A nuclear rotor with two frozen quasiparticles at spin 17: bounds from sums of squares

A rigid core with rotational constants a_k = 3, 1, 6 carries a fixed angular momentum j = (9/2, 0, 11/2). Its energy is Σ a_k (S_k − j_k)², less the constant 242.25. On the 35 states of S = 17, with [S_x, S_y] = iS_z,
H = 3 S_x² + S_y² + 6 S_z² − 27 S_x − 66 S_z.
Bound the lowest eigenvalue E.

Bounds are rounded outwards (lower ones down, upper ones up). Gaps and percentages come from the printed numbers, unless stated otherwise.

A coherent state along the unit vector n has ⟨S_x²⟩ = 280.5 n_x² + 8.5, so ⟨H⟩ = 841.5 n_x² + 280.5 n_y² + 1683 n_z² − 459 n_x − 1122 n_z + 85. At n = (0.41, √0.6719, 0.4), E ≤ 47.22. At the unrounded minimum the curvatures of ⟨H⟩/S are 51.603 and 141.95, so harmonic fluctuations would lower its 47.214 by (√141.95 − √51.603)²/4, to 41.619 (uncertified). With m the projection on the unrounded best n, the states m = 16 and 15 lie 96.8 and 190 above m = 17, and |⟨17|H|15⟩| ≈ 32.4. Mixing m ≥ 15 gives E ≤ 41.773, m ≥ 13 gives E ≤ 41.199, m ≥ 9 gives E ≤ 41.067 and m ≥ 1 gives E ≤ 41.061.

Berezin–Lieb. H is an integral over coherent-state projectors, which resolve the identity, of a function found by S_x → 18 n_x and S_x² → 18·18.5 n_x² − 9. So E is at least that function's minimum on the sphere. The function is 999 n_x² + 333 n_y² + 1998 n_z² − 486 n_x − 1188 n_z − 90. Adding −333 (n² − 1) and completing squares, E ≥ −90 + 333 − 243²/666 − 594²/1665 ≥ −57.58.

Real squares. Adding −1 times the Casimir S_x² + S_y² + S_z² = 306 gives H − 306 = 2 S_x² + 5 S_z² − 27 S_x − 66 S_z. Completing each square, E ≥ 306 − 13.5²/2 − 33²/5 ≥ −2.93. Equality would need the sharp values S_x = 6.75 and S_z = 6.6, against ΔS_y ΔS_z ≥ |⟨S_x⟩|/2 = 3.375.

Complex squares are positive too, and bring in the commutators:
A = 2.002 S_x − 13.45, A†A = 4.008004 S_x² − 53.8538 S_x + 180.9025,
B = 5.002 S_z − 0.1 iS_y − 33, B†B = 0.01 S_y² + 25.020004 S_z² − 0.5002 S_x − 330.132 S_z + 1089.
With −0.998 times the Casimir,
H − 305.388 = 2.002 S_x² + 0.002 S_y² + 5.002 S_z² − 27 S_x − 66 S_z = A†A/2.002 + B†B/5.002 + r S_y² − 13.45²/2.002 − 33²/5.002,
where r = 0.002 − 0.1²/5.002 ≈ 8.0×10⁻⁷ > 0. So E ≥ 305.388 − 13.45²/2.002 − 33²/5.002 ≥ −2.69.

Diagonalization gives E ≤ 41.030, which is about 6.18 below the best coherent state's 47.214. Gaps are shares of that 6.18. The ground state's unrounded moments give ⟨A†A/2.002⟩ ≈ 23, ⟨B†B/5.002⟩ ≈ 21 and ⟨r S_y²⟩ ≈ 0.00015. The harmonic estimate is too high by 9.5%. The best sums of squares of polynomials of degree d in the spin give these bounds, beside the (uncertified) moments of their dual solutions. Each row has its own certificate, which isn't printed, so d = 1 can beat the rounded squares above.
d | operators | E ≥ | gap | ⟨S_x²⟩ | ⟨S_y²⟩ | ⟨S_z²⟩ | ⟨S_x⟩ | ⟨S_z⟩ | time
1 | 4 | −2.564 | 705% | 45.28 | 217.18 | 43.54 | 6.73 | 6.59 | 20 ms
2 | 9 | 39.945 | 18% | 64.40 | 192.04 | 49.56 | 7.27 | 6.76 | 40 ms
3 | 16 | 40.932 | 1.6% | 63.18 | 192.98 | 49.84 | 7.21 | 6.76 | 0.1 s
4 | 25 | 41.017 | 0.21% | 62.91 | 193.24 | 49.85 | 7.19 | 6.76 | 0.4 s
exact | – | 41.029 | – | 62.88 | 193.26 | 49.86 | 7.19 | 6.76 | –

For other spins, with the linear terms multiplied by S/17, the energy, that scale and each method's gap are below. The row S = 17 uses the figures above, and the others unrounded ones.
S | E ≤ | scale | Berezin–Lieb | real squares | d = 1 | d = 2
4 | 11.07 | 3.39 | 711% | 241% | 233% | 0.43%
17/2 | 24.33 | 4.12 | 1218% | 505% | 497% | 15%
17 | 41.03 | 6.18 | 1596% | 711% | 705% | 18%
34 | 43.05 | 11.8 | 1640% | 751% | 748% | 8.6%
68 | −72.62 | 23.2 | 1655% | 768% | 766% | 4.1%